Lower bounds from smaller clusters, for charges (−2, −2, +3, +3) of masses (10, 10, 1, 1) in a plane

Four point charges move in a continuous plane, with H = Σ pᵢ²/2mᵢ + Σᵢ<ⱼ qᵢqⱼ/rᵢⱼ and ħ = 1. Particles 1 to 4 have charges −2, −2, +3, +3 and masses 10, 10, 1, 1. E is the bottom of the spectrum, at zero total momentum, with identical particles symmetric in space. Labels such as 13 name groups of particles. Bound E by splitting H.

Bounds are rounded outwards (lower ones down, upper ones up). Gaps, and percentages of them, come from the printed numbers.

If H is split into pieces, E is at least the sum of their ground energies. An attraction −g/r with kinetic energy νk²/2, where the momentum k is conjugate to the separation, has the ground energy −2g²/ν. An isolated pair has ν = 1/mᵢ + 1/mⱼ:
attracting pairs | g | ν | energy alone
13, 14, 23, 24 | 6 | 1.1 | −65.45

Drop the repulsions (12, 34) and divide each particle's kinetic energy equally among its attractions. Rounded down, the pairs get ν₁₃ = ν₁₄ = ν₂₃ = ν₂₄ = 0.55, so E ≥ −2[4 × 36/0.55] ≥ −523.64. Tuning the shares was found to gain under 1%.

At zero total momentum p₁ can be eliminated, and any combination Σcₙpₙ with cⱼ − cᵢ = 1 (and c₁ = 0) is conjugate to the separation of i and j. A semidefinite program picks
k₁₃ = 0.267p₂ + p₃ + 0.154p₄, ν₁₃ = 0.698
k₁₄ = 0.267p₂ + 0.154p₃ + p₄, ν₁₄ = 0.698
k₂₃ = −0.267p₂ + 0.733p₃ − 0.113p₄, ν₂₃ = 0.698
k₂₄ = −0.267p₂ − 0.113p₃ + 0.733p₄, ν₂₄ = 0.698
To three decimals, Σνk² is 0.199p₂² + 1.098p₃² + 1.098p₄² + 0.199p₂·p₃ + 0.199p₂·p₄ + 0.199p₃·p₄, and twice the kinetic energy is 0.2p₂² + 1.1p₃² + 1.1p₄² + 0.2p₂·p₃ + 0.2p₂·p₄ + 0.2p₃·p₄. Unrounded, the latter minus the former is positive semidefinite. So E ≥ −2[4 × 36/0.698] ≥ −412.61.

A triple can also keep part of a repulsion. Each takes a positive part of the kinetic form, which fixes its three ν (rounded here, with their shares of the isolated values; the rest of each is spent in triples that lack that pair). Its energy is at least inf (hφ)/φ for its Hamiltonian h and any φ > 0 (Barta). Here log φ is a polynomial of 255 terms in compactified distances, and Bernstein expansions verify the infimum. With optimized shares:
134 (and likewise 234): potential −3.66/r₁₃ − 3.66/r₁₄ + 4.5/r₃₄, with ν₁₃ = 0.4521 (41%), ν₁₄ = 0.4521 (41%), ν₃₄ = 0.4533 (23%). Its pair 13 alone would have −59.26, and the triple is above −60.484.
123 (and likewise 124): potential −2.34/r₁₃ − 2.34/r₂₃ + 2/r₁₂, with ν₁₃ = 0.4473 (41%), ν₂₃ = 0.4473 (41%), ν₁₂ = 0.0100 (5.0%). Its pair 13 alone would have −24.48, and the triple is above −35.862.
So E ≥ −2 × 60.484 − 2 × 35.862 ≥ −192.70.

From above, 200 correlated Gaussians give E ≤ −146.20, in ball arithmetic. Relative to that energy:
pieces | E ≥ | gap | seconds
pairs, equal shares | −523.64 | 258% | –
pairs, mixed momenta | −412.61 | 182% | 0.02
triples | −192.70 | 32% | 51
Thus −192.70 ≤ E ≤ −146.20, from the row for triples. Triples close 83% of the gap that pairs leave.

The rest is uncertified. The triples' own trial energies add up to −190.17, so up to about 5.4% of their gap comes from bounding them, and the rest from the splitting. With the repulsions dropped, the best triples would give about −385. In the Gaussian state the repulsion is 51.6 (12) and 84.4 (34), or 51% of the pairs' gap of 266.41. Each triple's mean in that state exceeds its bound. The last column is the loss, relative to |E|, of the best splitting without that triple and its copies.
triple | mean | excess, over all copies | loss without it
134 (×2) | −44.069 | 32.830 | 54%
123 (×2) | −29.033 | 13.658 | 46%

The relaxations' optimal ⟨1/r⟩, beside the Gaussian state's:
pairs | coupling | pairs' optimum | triples' optimum | Gaussians
12 | +4 | dropped | 10 | 12.9
13, 14, 23, 24 | −6 | 34.4 | 20 | 17.8
34 | +9 | dropped | 5.6 | 9.38